Proving the ground-state spin of a seven-site cluster with 16 bonds as the repulsion varies

The seven sites have one orbital each, and the 16 bonds are 1–2–…–7, 1–3, 1–4, 1–5, 1–6, 1–7, 2–5, 2–7, 3–6, 4–7 and 5–7. The Hamiltonian is H = −t Σ hᵢⱼ + U Σ nᵢ↑nᵢ↓, where hᵢⱼ = Σσ (c†ᵢσ cⱼσ + h.c.) hops along a bond. Here t = 1, so energies are in units of t.

E(S) is the finite model's lowest energy with four electrons and total spin S. Which spin is lowest at each point of 6 ≤ U ≤ 24?

Lower bounds are rounded down, intervals where the spin is proved are rounded inwards, and those that contain a crossing outwards. Percentages come from the printed intervals.

The one-electron levels are −4.663, −0.363, 0 (twice), 1, 1.300 and 2.726, so four free electrons close a shell below a gap of 0.363. Values on a grid prove nothing in between, but each E is a minimum of functions linear in U, and so is concave. It therefore lies above the chord through any two lower bounds, between their points, and below the straight line ⟨H(U)⟩ of any one trial state, whose slope is that state's number of doubly occupied sites. The lower bounds below come from verified Cholesky factorizations (the numbers of multiplets are 196 for S = 0 and 210 for S = 1; 0.2 s in all), and the lines from the lowest state at each point, rounded upwards.

U | E(0) ≥ | line above E(0) | E(1) ≥ | line above E(1) | other spins ≥
6 | −8.2153 | −9.0988 + 0.1473U | −8.1906 | −9.0658 + 0.1459U | −5.0263
8 | −7.9573 | −8.8599 + 0.1129U | −7.9383 | −8.809 + 0.1089U | −5.0263
10 | −7.7571 | −8.6435 + 0.0887U | −7.7475 | −8.583 + 0.0836U | −5.0263
12 | −7.5983 | −8.452 + 0.0712U | −7.5991 | −8.3888 + 0.0659U | −5.0263
14 | −7.4695 | −8.2841 + 0.0582U | −7.4809 | −8.2229 + 0.0531U | −5.0263
16 | −7.3634 | −8.1371 + 0.0484U | −7.3849 | −8.0809 + 0.0436U | −5.0263
19 | −7.2355 | −7.9499 + 0.0377U | −7.2706 | −7.9039 + 0.0334U | −5.0263
24 | −7.0787 | −7.7058 + 0.0262U | −7.1328 | −7.6792 + 0.0228U | −5.0263

The lines above E(1) from U = 19 and 24 meet at U ≈ 21.198, at a height of −7.1959. The nearest rival chord, under E(0), is at −7.1666 there and clears both ends too, so S = 1 on that whole interval. Between U = 10 and 12, the chord under E(1) minus the line −8.6435 + 0.0887U above E(0) goes from 0.0090 to −0.0200, which gives S = 0 from 10 up to 10.62. Between U = 14 and 12, the chord under E(0) minus the line −8.2229 + 0.0531U above E(1) goes from 0.0100 to −0.0126, which gives S = 1 from 14 down to 13.12. The points were chosen one at a time, each near the middle of a stretch that was still open, skipping any where the two lowest E(S) nearly tie numerically at both ends. Using every interval's chords and the lines from its two ends, they decide this much:

point added | proved | share of the range left open
6 and 24 | S = 0 on (6, 6.27); S = 1 on (22.68, 24) | 91%
16 | S = 0 on (6, 6.36); S = 1 on (15.53, 18.48) and (19.84, 24) | 59%
12 | S = 0 on (6, 6.5); S = 1 on (14.69, 18.48) and (19.84, 24) | 53%
8 | S = 0 on (6, 8.65); S = 1 on (14.69, 18.48) and (19.84, 24) | 41%
10 | S = 0 on (6, 10.62); S = 1 on (14.69, 18.48) and (19.84, 24) | 30%
14 | S = 0 on (6, 10.62); S = 1 on (13.12, 18.48) and (19.84, 24) | 21%
19 | S = 0 on (6, 10.62); S = 1 on (13.12, 24) | 14%

The singlet and the triplet cross somewhere in 10.62 ≤ U ≤ 13.12. At U = 12 their lines' slopes are 0.0712 and 0.0659, so raising U favours the triplet.